Spin conditions in density-matrix bounds: AsBr₂, (5e, 5o)

The model geometry is C2v, with these bond lengths in Å: each As–Br 2.32. Angle: Br1–As–Br2 102°. H is the Coulomb Hamiltonian of 5 electrons in the 5 natural orbitals of a ²B₁ CASSCF/cc-pVDZ solution, with 49 inner orbitals (20 a₁, 6 a₂, 8 b₁, 15 b₂) kept full. This finite model is defined by its integrals in double precision, and its lower bounds say nothing about the continuum.

Orbitals (C2v labels; main atomic weights):
1 (b₂): σ(As–Br); Br 4p 68%, As 4p 30%
2 (a₁): on As; As 4s 54%, As 4p 31%
3 (b₁): As 4pπ
4 (b₂): σ*(As–Br); As 4p 61%, Br 4p 25%, non-valence 10%
5 (a₁): σ*(As–Br); As 4p 38%, Br 4p 21%, non-valence 33%

The determinant Φ with occupations |22100⟩ and unpaired spins up lies at −7378.9905 hartree. E is H's lowest doublet eigenvalue, in millihartree (mEh) from there, and −E will be called the correlation energy. How much does each way of imposing the spin tighten the lower bound, and can the bounds order the doublet and the quartet of this H?

Energy bounds are rounded outwards (lower ones down, upper ones up). The gaps and percentages that follow come from the printed numbers, and are rounded up where marked ≤.

⟨H⟩ is linear in the one- and two-electron density matrices (the moments), so its minimum under conditions that every state obeys is a lower bound, here certified in interval arithmetic. The minimizing moments are called the optimum. With annihilators a, occupations n = a†a and their total N, ⟨B†B⟩ ≥ 0 for any linear combination B of monomials aa (D), a†a† (Q) or a†a (G). For aaa (T1) or a†aa (T2), the three-electron terms cancel in ⟨B†B + BB†⟩ ≥ 0. T2′ is ⟨B†B + CC†⟩ ≥ 0, where C is of type a†aa and B adds single annihilators to it.

Full CI (19 ²B₁ functions) gives a state Ψ with the leading weights |22100⟩ 0.971, |20120⟩ 0.010, |20102⟩ 0.0060, |21101⟩ 0.0056, |11111⟩ 0.0041, |02120⟩ 0.0023 and occupations 1.990, 1.958, 1.000, 0.030, 0.022. Ψ proves E ≤ −23.982 and is numerically exact, so a lower bound's gap to that is its own slack. The lowest quartet (⁴A₂, led by |21110⟩ 0.985, |12101⟩ 0.0077) is at most 229.144 and the lowest sextet (⁶B₁, led by |11111⟩ 1.00) is at most 606.9.

With only ⟨X(N − 5)⟩ = 0, for X = 1 or a†a, every spin is admitted. ⟨X(S_z − 1/2)⟩ = 0 admits every S ≥ 1/2. ⟨S²⟩ = 3/4 can also be put on spin-averaged moments. One can also fix ⟨S²⟩ together with any S_z of the doublet. In the top component, S_z = 1/2, which is Ψ's and has 3 ↑ and 2 ↓ electrons, ⟨S₋S₊⟩ = 3/4 − 1/2×3/2 = 0, so ⟨XS₊⟩ = 0 as well.

Lower bounds on E, with gaps over the correlation energy:
imposed | moments | DQG | DQG+T1 | DQG+T1+T2′ | seconds | ⟨S²⟩ at DQG
no spin | 70 | −29.63 (24%) | −25.304 (5.5%) | −24.040 (0.24%) | 0.02/0.04/0.09 | 0.73
S², averaged | 70 | −29.56 (23%) | −24.736 (3.1%) | −24.026 (0.18%) | 0.02/0.03/0.09 | 0.75
S_z = 1/2 alone | 153 | −25.185 (5.0%) | −24.019 (0.15%) | −23.984 (≤ 0.0084%) | 0.05/0.07/0.3 | 0.75
S², S_z = 1/2, S₊ | 153 | −25.110 (4.7%) | −24.015 (0.14%) | −23.984 (≤ 0.0084%) | 0.04/0.07/0.3 | 0.75

The top component closes 80% of the averaged DQG gap.

Even in the top component, the DQG optimum violates T1, for example on orbitals 2 [on As] and 4, 5 [σ*(As–Br)]. Take B₁ = a₅↑a₄↓a₄↑ and B₂ = a₅↑a₂↓a₂↑ (braces are anticommutators).
rounded mean of | Ψ | DQG
{B₁†, B₁} = n₄↑n₄↓n₅↑ + (1−n₄↑)(1−n₄↓)(1−n₅↑) = 1 − n₄↑ − n₄↓ − n₅↑ + n₄↑n₄↓ + n₄↑n₅↑ + n₄↓n₅↑ | 0.9721 | 0.9771
{B₂†, B₂} = n₂↑n₂↓n₅↑ + (1−n₂↑)(1−n₂↓)(1−n₅↑) | 0.0104 | 0.0092
{B₁†, B₂} = [n₅↑ + (1−n₅↑)]a†₄↑a†₄↓a₂↓a₂↑ = a†₄↑a†₄↓a₂↓a₂↑ | −0.0991 | −0.1032
In the last column the cross term's size exceeds the Cauchy–Schwarz limit √(0.9771×0.0092) = 0.0948. For B = B₁ + 8B₂, ⟨B†B + BB†⟩ = 0.9771 + 64×0.0092 − 16×0.1032 = −0.0853, against 0.0521 in Ψ. Alone, this 2×2 block gives E ≥ −24.991, closing 11% of the gap.

There too, the DQG optimum violates T2, for example on orbitals 2 [on As], 3 [As 4pπ] and 5 [σ*(As–Br)]. Take B₁ = a†₃↓a₃↑a₂↑ and B₂ = a†₂↓a₅↑a₂↑.
rounded mean of | Ψ | DQG
{B₁†, B₁} = n₂↑n₃↑(1−n₃↓) + (1−n₂↑)(1−n₃↑)n₃↓ = n₃↓ + n₂↑n₃↑ − n₂↑n₃↓ − n₃↑n₃↓ | 0.9769 | 0.9803
{B₂†, B₂} = n₂↑(1−n₂↓)n₅↑ + (1−n₂↑)n₂↓(1−n₅↑) | 0.0049 | 0.0021
{B₁†, B₂} = −[n₂↑ + (1−n₂↑)]a†₂↓a†₃↑a₅↑a₃↓ = −a†₂↓a†₃↑a₅↑a₃↓ | 0.0605 | 0.0649
In the last column the cross term's size exceeds the Cauchy–Schwarz limit √(0.9803×0.0021) = 0.0454. For B = B₁ − 11B₂, ⟨B†B + BB†⟩ = 0.9803 + 121×0.0021 − 22×0.0649 = −0.1934, against 0.2388 in Ψ. Alone, this 2×2 block gives E ≥ −24.995, closing 10% of the gap.

With averaged moments, the DQG optimum violates T1, for example on orbitals 1 [σ(As–Br)], 2 [on As], 3 [As 4pπ] and 4, 5 [σ*(As–Br)]. Take B₁ = a₃↓a₂↑a₁↑, B₂ = a₅↓a₃↑a₁↑ and B₃ = a₄↓a₃↑a₂↑.
rounded mean of | averaged Ψ | DQG
{B₁†, B₁} = n₁↑n₂↑n₃↓ + (1−n₁↑)(1−n₂↑)(1−n₃↓) = 1 − n₁↑ − n₂↑ − n₃↓ + n₁↑n₂↑ + n₁↑n₃↓ + n₂↑n₃↓ | 0.4883 | 0.4904
{B₂†, B₂} = n₁↑n₃↑n₅↓ + (1−n₁↑)(1−n₃↑)(1−n₅↓) | 0.0072 | 0.0056
{B₃†, B₃} = n₂↑n₃↑n₄↓ + (1−n₂↑)(1−n₃↑)(1−n₄↓) | 0.0055 | 0.0028
{B₁†, B₂} = [n₁↑ + (1−n₁↑)]a†₂↑a†₃↓a₅↓a₃↑ = a†₂↑a†₃↓a₅↓a₃↑ | −0.0324 | −0.0489
{B₁†, B₃} = −[n₂↑ + (1−n₂↑)]a†₁↑a†₃↓a₄↓a₃↑ = −a†₁↑a†₃↓a₄↓a₃↑ | −0.0081 | −0.0329
{B₂†, B₃} = [n₃↑ + (1−n₃↑)]a†₁↑a†₅↓a₄↓a₂↑ = a†₁↑a†₅↓a₄↓a₂↑ | −0.0024 | −0.0026
For B = B₁ + 4B₂ + 4B₃, the last column gives ⟨B†B + BB†⟩ = 0.4904 + 16×0.0056 + 16×0.0028 − 8×0.0489 − 8×0.0329 − 32×0.0026 = −0.1128, against 0.2907 in the averaged Ψ.

The quartet is bounded with averaged moments and ⟨S²⟩ = 15/4. With the top component's bounds and the two trial energies, that encloses its height above the doublet.
conditions | quartet ≥ | at least | at most
DQG | 205.0 | 205.0 − (−23.982) = 228.982 | 229.144 − (−25.110) = 254.254
DQG+T1 | 211.68 | 211.68 − (−23.982) = 235.662 | 229.144 − (−24.015) = 253.159
DQG+T1+T2′ | 212.00 | 212.00 − (−23.982) = 235.982 | 229.144 − (−23.984) = 253.128
DQG proves that the doublet is the lower of the two in these orbitals, and the last rung pins the splitting to a width of 17.146, or 6.8% of the trial energies' difference.